A ground-state bootstrap for a spin-½ chain with XIX, XZ and ZZ terms

Each site n ∈ ℤ has a spin ½, with Pauli matrices Xₙ, Yₙ, Zₙ, and

H = Σₙ [XₙXₙ₊₂ + 0.5 XₙZₙ₊₁ + 2 ZₙZₙ₊₁].

Without a trial state, bound ⟨XₙXₙ₊₂⟩ and the energy per site, e, in every translation-invariant ground state.

Bounds are rounded outwards (lower ones down, upper ones up). Widths and percentages come from the printed bounds.

A ground state is stationary and no local operator A can lower its energy, so ⟨[H, A]⟩ = 0 and ⟨A†[H, A]⟩ ≥ 0. Here

[H, Xₙ] = 2i(0.5Xₙ₋₁Yₙ + 2Zₙ₋₁Yₙ + 2YₙZₙ₊₁),
[H, Yₙ] = 2i(−0.5Xₙ₋₁Xₙ − 2Zₙ₋₁Xₙ − 2XₙZₙ₊₁ + 0.5ZₙZₙ₊₁ + Xₙ₋₂Zₙ + ZₙXₙ₊₂),
[H, Zₙ] = 2i(−0.5YₙZₙ₊₁ − Xₙ₋₂Yₙ − YₙXₙ₊₂).

A semidefinite program over locally translation-invariant density matrices on four spins gives only ⟨XₙXₙ₊₂⟩ ≥ −1. Each line adds one equation, or the real part of one inequality, rescaled and with its strings translated to the origin. It was picked for its gain and brevity, from up to 12 violated ones tried at that step. Its value at the previous optimum and the program's new bound follow. Any last steps that gained almost nothing are left out.
- A = 3X₂ − iZ₁Y₂: ⟨5X₁Z₂ + 40Z₁Z₂ + 4X₁X₃ + 12Z₁Z₃⟩ ≤ −12 (was −4.00), and still ⟨XₙXₙ₊₂⟩ ≥ −1.
- A = 3X₁X₂ + Y₁Y₂: ⟨10X₁Z₂ + 40Z₁Z₂ + 4X₁X₃ − 3X₁Z₃ − 24Z₁Z₃⟩ ≤ 0 (was 14.07), and now ⟨XₙXₙ₊₂⟩ ≥ −0.986.

Starting afresh from ⟨XₙXₙ₊₂⟩ ≤ 1:
- A = Z₁Z₂: ⟨X₁Z₂ + 4X₁X₃⟩ ≤ 0 (was 4.00), and now ⟨XₙXₙ₊₂⟩ ≤ 0.177.
- A = 2X₂ + Z₂ − 2iZ₁Y₂: ⟨2X₁X₂ + 7X₁Z₂ + 8Z₁X₂ − 62Z₁Z₂ − 36X₁X₃ + 4X₁Z₃ + 4Z₁X₃ − 28Z₁Z₃ + 8Z₁X₄⟩ ≥ 32 (was −18.64), and now ⟨XₙXₙ₊₂⟩ ≤ 0.107.
- A = 2Z₁ − 2Z₂ − iZ₁Y₂: ⟨2X₁X₂ − 25X₁Z₂ − 8Z₁X₂ − 6Z₁Z₂ − 40X₁X₃ + 4X₁Z₃ + 4Z₁X₃ − 4Z₁Z₃ − 8Z₁X₄⟩ ≥ 0 (was −0.35), and now ⟨XₙXₙ₊₂⟩ ≤ 0.104.

Starting afresh from e ≤ 2.276:
- A = X₂ − iZ₁Y₂: ⟨X₁Z₂ + 8Z₁Z₂ + 4X₁X₃ + 4Z₁Z₃⟩ ≤ −4 (was 12.88), and now e ≤ 0.017.
- A = X₁X₂ + Y₁Y₂: ⟨2X₁Z₂ + 8Z₁Z₂ + 4X₁X₃ − X₁Z₃ − 8Z₁Z₃⟩ ≤ 0 (was 7.93), and now e ≤ −0.567.
- A = Y₂ + iX₁X₂ + iZ₁X₂: ⟨X₁X₂ − 8X₁Z₂ + 4Z₁X₂ − 25Z₁Z₂ − 8X₁X₃ − 6X₁Z₃ + 2Z₁X₃ − 8Z₁Z₃⟩ ≥ 10 (was 2.46), and now e ≤ −0.613.

The state may be averaged over complex conjugation and over the Pauli strings that commute with H, which settles many equations. With the remaining ones that fit the window (for single strings A within it), and the inequalities of all A on k adjacent spins, the bounds are as follows. Widths are those of e, relative to the estimate |e| ≈ 2.08382 from the trial state below.

spins | k | equations | ⟨XₙXₙ₊₂⟩ | e | width / |e| | time
3 | 1 | 1 | −1 to 0.121 | −2.252 to 0.001 | 108% | 0.08 s
4 | 2 | 2 | −0.973 to 0.075 | −2.252 to −0.689 | 75% | 0.1 s
5 | 3 | 16 | −0.631 to −0.052 | −2.096 to −1.154 | 45% | 0.6 s
6 | 3 | 56 | −0.580 to −0.073 | −2.09015 to −1.201 | 43% | 8 s

A matrix-product state of bond dimension 32 has ⟨XₙXₙ₊₂⟩ = −0.1244 and proves e ≤ −2.08382. On six spins:

conditions | ⟨XₙXₙ₊₂⟩
equations only | −0.807 to 0.814
equations, k = 1 | −0.807 to 0.107
equations, k = 2 | −0.807 to −0.009
equations, k = 3 | −0.580 to −0.073
e ≤ −2.08382 only | −0.228 to −0.092
equations, k = 3, e ≤ −2.08382 | −0.182 to −0.119

The interval from commutators, of width 0.507, is 3.7 times wider than the one from the trial energy, of width 0.136. On six spins positivity alone gives e ≥ −2.09295, and commutators raise that to −2.09015, closing about 31% of its gap to −2.08382. Without a trial state, the best bounds are −0.580 ≤ ⟨XₙXₙ₊₂⟩ ≤ −0.073 and −2.09015 ≤ e ≤ −1.201. They come from the first table's row for six spins. The programs' certificates are not printed.